Freezing one spin at a time: a lower bound for a 14-site piece of the square lattice in the attractive Hubbard model

The sites, with one orbital each, lie on a square grid:

 1   2   3   4
 5   6   7   8   9  10
11  12  13  14

The 19 nearest-neighbour bonds are 1–2–3–4, 5–6–7–8–9–10, 11–12–13–14, 1–5, 2–6, 3–7, 4–8, 5–11, 6–12, 7–13 and 8–14. The Hamiltonian is H = −t Σ hᵢⱼ + U Σ nᵢ↑nᵢ↓, where hᵢⱼ = Σσ (c†ᵢσ cⱼσ + h.c.) hops along a bond. Here t = 1 and U = −4, so energies are in units of t.

We bound E₀, the lowest energy of this finite lattice model with six electrons, from below using only 14×14 matrices.

Bounds are rounded outwards (lower ones down, upper ones up), unless marked “about”. Gaps and percentages come from the printed numbers.

The one-electron levels are ±3.062, ±2.156, ±1.618, ±1.234, ±0.645, ±0.618 and ±0.190, so six free electrons close a shell below a gap of 0.384. Minimizing the one-body part and the interaction separately gives about −25.67. From above, the best determinant found gives −17.323 and a Lanczos vector of spin 0 over 132,496 determinants gives E₀ ≤ −18.702, a correlation energy of 1.379.

Every multiplet has a state with three electrons of each spin. Write H = H↑ + H↓, where H↑ has the up spins' one-body terms and half of the interaction. The down electrons don't move in H↑ (a Falicov–Kimball model), so its minimum is found by freezing them on three sites, lowering those by 2, and filling the lowest three levels. H↓ has the same minimum. There are 364 patterns, in 204 symmetry classes, and all were bounded in interval arithmetic in 0.01 s. These are the lowest eight and the highest two. A bond is cut if just one of its ends holds a frozen electron.

frozen on | equivalent patterns | bonds cut | moving electrons there | energy ≥
{2, 8, 12} | 1 | 10 | 1.96 | −9.7650
{3, 6, 8} | 2 | 11 | 2.01 | −9.6714
{3, 8, 12} | 2 | 10 | 1.95 | −9.6528
{3, 5, 8} | 2 | 10 | 1.98 | −9.6280
{2, 8, 11} | 2 | 9 | 1.93 | −9.6057
{2, 5, 8} | 2 | 10 | 1.99 | −9.5861
{3, 5, 13} | 1 | 9 | 1.94 | −9.5698
{2, 6, 8} | 2 | 9 | 1.87 | −9.5539
{1, 10, 11} | 1 | 5 | 1.56 | −8.6220
{4, 10, 14} | 1 | 5 | 1.46 | −8.5597

With {2, 8, 12} frozen, the filled levels are −3.819, −3.171 and −2.775, and the next is −1.365. Before rounding, the filled levels add up to the table's first energy, so E₀ ≥ 2×(−9.7650) = −19.5300. That closes 88% of the distance from −25.67 to the upper bound and leaves 60% of the correlation energy.

Nothing yet makes the frozen and the moving electrons share one density, as the two spins do at Sᶻ = 0 in any multiplet. Adding Σ wᵢ(nᵢ↑ − nᵢ↓) to H↑ and subtracting it from H↓ leaves H unchanged, and keeps the halves mirror images. A moving electron now pays wᵢ and a frozen one −wᵢ. The table gives mean densities per spin and site for the pattern above, each rounded on its own, and tuned values of w, with w₁ = 0.

equivalent sites | frozen | moving | trial state | w
1, 11 | 0 | 0.10 | 0.15 | 0
2, 12 | 1 | 0.66 | 0.33 | −0.33
3, 13 | 0 | 0.12 | 0.27 | −0.18
4, 14 | 0 | 0.08 | 0.14 | 0.04
5 | 0 | 0.06 | 0.22 | −0.21
6 | 0 | 0.17 | 0.27 | −0.28
7 | 0 | 0.13 | 0.22 | −0.11
8 | 1 | 0.64 | 0.43 | −0.34
9 | 0 | 0.07 | 0.08 | 0.08
10 | 0 | 0.01 | 0.01 | 0.32

lowest patterns now | bonds cut | filled levels' sum ≥ | Σw over the pattern | energy ≥
{2, 7, 11} | 9 | −9.9784 | −0.44 | −9.5384
{2, 8, 11} | 9 | −10.2073 | −0.67 | −9.5373
{5, 7, 9} | 9 | −9.7772 | −0.24 | −9.5372
{2, 8, 12} | 10 | −10.5361 | −1 | −9.5361
{4, 5, 13} | 8 | −9.8854 | −0.35 | −9.5354
{3, 5, 13} | 9 | −10.1051 | −0.57 | −9.5351

So E₀ ≥ 2×(−9.5384) = −19.0768, and the gap shrinks by 55%, to 27% of the correlation energy. For other U and electron numbers N the same steps give:

U | N | a lowest pattern at w = 0 | bonds cut | E₀ ≥ | with tuned w | E₀ ≤ (determinant)
0.5 | 6 | {1, 9, 10} | 3 | −13.546 | −13.342 | −13.304
2 | 6 | {1, 9, 10} | 3 | −13.291 | −12.696 | −12.223
4 | 6 | {1, 9, 10} | 3 | −13.101 | −12.302 | −11.145
8 | 6 | {1, 9, 10} | 3 | −12.917 | −11.972 | −9.718
16 | 6 | {1, 9, 10} | 3 | −12.776 | −11.740 | −9.333
−4 | 2 | {7} | 4 | −7.401 | −7.106 | −6.614
−4 | 4 | {6, 8} | 8 | −13.942 | −13.380 | −12.336
−4 | 8 | {3, 5, 8, 13} | 13 | −24.867 | −24.371 | −22.299
−4 | 10 | {3, 5, 8, 10, 13} | 14 | −29.505 | −29.314 | −26.935
−4 | 12 | {1, 3, 6, 8, 11, 13} | 18 | −34.316 | −34.152 | −31.621